Quantum bond vibrations in a C₂₀H₁₆ skeleton with three six-membered rings

In a Su–Schrieffer–Heeger model without Coulomb terms, 20 π electrons in all, each of spin ½, move on 20 carbon atoms, bonded along 1–2–3–4–5–6–7–8–9–10–11–12–13–14–5, 6–11, 8–15–16–17–18–19–20–15. The one-electron matrix h has −t on each of the 22 bonds, and each t is the coordinate of its own untruncated oscillator, with the potential (t − 1)²/κ and the quantum ω. In units of an unstrained bond's hopping, κ = 0.8 and ω = 0.1. Enclose the ground energy E, counted from the free oscillators' zero-point energy.

Bounds are rounded outwards (lower ones down, upper ones up), and both terms of a bond's energy are rounded so as to lower it. The tables' gaps come from the printed numbers.

At t = 1, det(x + h) = (x − 1)(x + 1)(x¹⁸ − 21x¹⁶ + 181x¹⁴ − 834x¹² + 2243x¹⁰ − 3606x⁸ + 3405x⁶ − 1774x⁴ + 443x² − 36). The occupied Hückel levels are −2.423, −2.145, −1.794, −1.607, −1.362, −1.190, −1.000, −0.875, −0.738, −0.383, which before rounding give −27.033. A Lewis structure that doubles 1–2, 3–4, 5–14, 6–11, 7–8, 9–10, 12–13, 15–20, 16–17, 18–19, at t = 1.8, gives E ≤ −10·2.8 = −28.

At any geometry the electrons' energy is at least −tr|X|, with X = h − μ, and tr|X| ≤ tr(A + XA⁻¹X)/2 for every matrix A > 0. That is quadratic in the t's, so H lies above a set of softened harmonic oscillators. For μ = 0 and a diagonal A, each atom adds −A/2. A bond gains −ct², with c the mean of 1/A on its two atoms, and its ground energy is −c/(1 − κc) + (ω/2)(√(1 − κc) − 1).
A = 2.3, as in McClelland's bound, gives E ≥ −20·1.15 − 22(0.6667 + 0.0097) = −37.8808. Better, take A = 1.7 on the one atom with one bond, 2.2 on the 14 atoms with two bonds and 2.6 on the five atoms with three bonds:
one bond of type 1–2: c = 195/374, 1 − κc = 109/187, energy −0.8945 − 0.0119
nine bonds of type 2–2: c = 5/11, 1 − κc = 7/11, energy −0.7143 − 0.0102
nine bonds of type 2–3: c = 60/143, 1 − κc = 95/143, energy −0.6316 − 0.0093
three bonds of type 3–3: c = 5/13, 1 − κc = 9/13, energy −0.5556 − 0.0084
So E ≥ −(1·1.7 + 14·2.2 + 5·2.6)/2 − 1·0.9064 − 9·0.7245 − 9·0.6409 − 3·0.564 = −37.637.

From above, relaxing the bonds to t = 1 + κp, with p the bond order, moves the levels to −3.53, −3.17, −2.70, −2.43, −2.04, −1.74, −1.54, −1.39, −1.17, −0.75, at an elastic cost of 6.982. From the unrounded levels, that determinant gives E ≤ −33.953, and mixing in states with one phonon and one electron–hole pair gives E ≤ −34.025 (50 ms). The unrounded levels' HOMO–LUMO gap goes from 0.765 to 1.498. The tables give upper minus lower bound relative to the upper bound's gain over Hückel, here 6.992. The choice A = |X|, with μ at the Fermi level, makes the inequality exact at one geometry. At the relaxed one its diagonal is 1.61, 2.10, 1.95, 1.95, 2.26, 2.29, 1.92, 2.28, 2.00, 1.98, 2.31, 1.94, 2.04, 1.95, 2.30, 1.99, 2.05, 2.02, 2.05, 1.99. The first two rows are worked above, and each later bound is a separate certificate with a full matrix A.
A | E ≥ | gap
a number | −37.8808 | 55%
by number of bonds | −37.637 | 52%
|X| with every t ≈ 1.49 | −34.856 | 12%
|X| at the relaxed geometry | −34.259 | 3.3%
optimized (10 ms) | −34.256 | 3.3%

At the relaxed geometry the comparison potential touches the true one and is convex, so for classical nuclei that geometry is the global minimum (to 10⁻⁶ in energy). The optimized A leaves frequencies of 0.58 to 0.83 times ω. Against the determinant it loses 0.303, 0.92% of that in the potential's minimum and 99.08% in zero-point energy, while the phonon admixture gains 0.072. Uncertified:
bonds | Hückel p | relaxed t | mean t in the lower bound
1–2 | 0.87 | 1.74 | 1.73
2–3 | 0.48 | 1.30 | 1.31
3–4 | 0.79 | 1.69 | 1.67
4–5 | 0.46 | 1.30 | 1.31
5–6 | 0.49 | 1.39 | 1.39
5–14 | 0.64 | 1.55 | 1.54
6–7 | 0.59 | 1.45 | 1.45
6–11 | 0.52 | 1.44 | 1.43
7–8 | 0.66 | 1.56 | 1.55
8–9 | 0.56 | 1.43 | 1.43
8–15 | 0.37 | 1.26 | 1.26
9–10 | 0.73 | 1.61 | 1.60
10–11 | 0.55 | 1.42 | 1.42
11–12 | 0.55 | 1.43 | 1.43
12–13 | 0.70 | 1.59 | 1.58
13–14 | 0.63 | 1.47 | 1.48
15–16, 15–20 | 0.62 | 1.50 | 1.50
16–17, 19–20 | 0.68 | 1.54 | 1.54
17–18, 18–19 | 0.66 | 1.53 | 1.52

one change | range of relaxed t | E ≥, relaxed A | E ≥, optimized A | E ≤ | gap
ω = 0.03 | as above | −34.046 | −34.046 | −33.976 | 1.0%
ω = 0.3 | as above | −34.869 | −34.845 | −34.149 | 9.8%
ω = 0.5 | as above | −35.479 | −35.414 | −34.256 | 16%
ω = 1 | as above | −37.003 | −36.771 | −34.470 | 31%
κ = 0.1 | 1.04 to 1.09 | −27.941 | −27.941 | −27.904 | 4.2%
κ = 0.2 | 1.07 to 1.18 | −28.847 | −28.846 | −28.775 | 4.1%
κ = 0.3 | 1.11 to 1.27 | −29.751 | −29.750 | −29.648 | 3.9%
κ = 1.2 | 1.36 to 2.13 | −37.865 | −37.861 | −37.549 | 3.0%
κ = 1.5 | 1.42 to 2.43 | −40.574 | −40.569 | −40.205 | 2.8%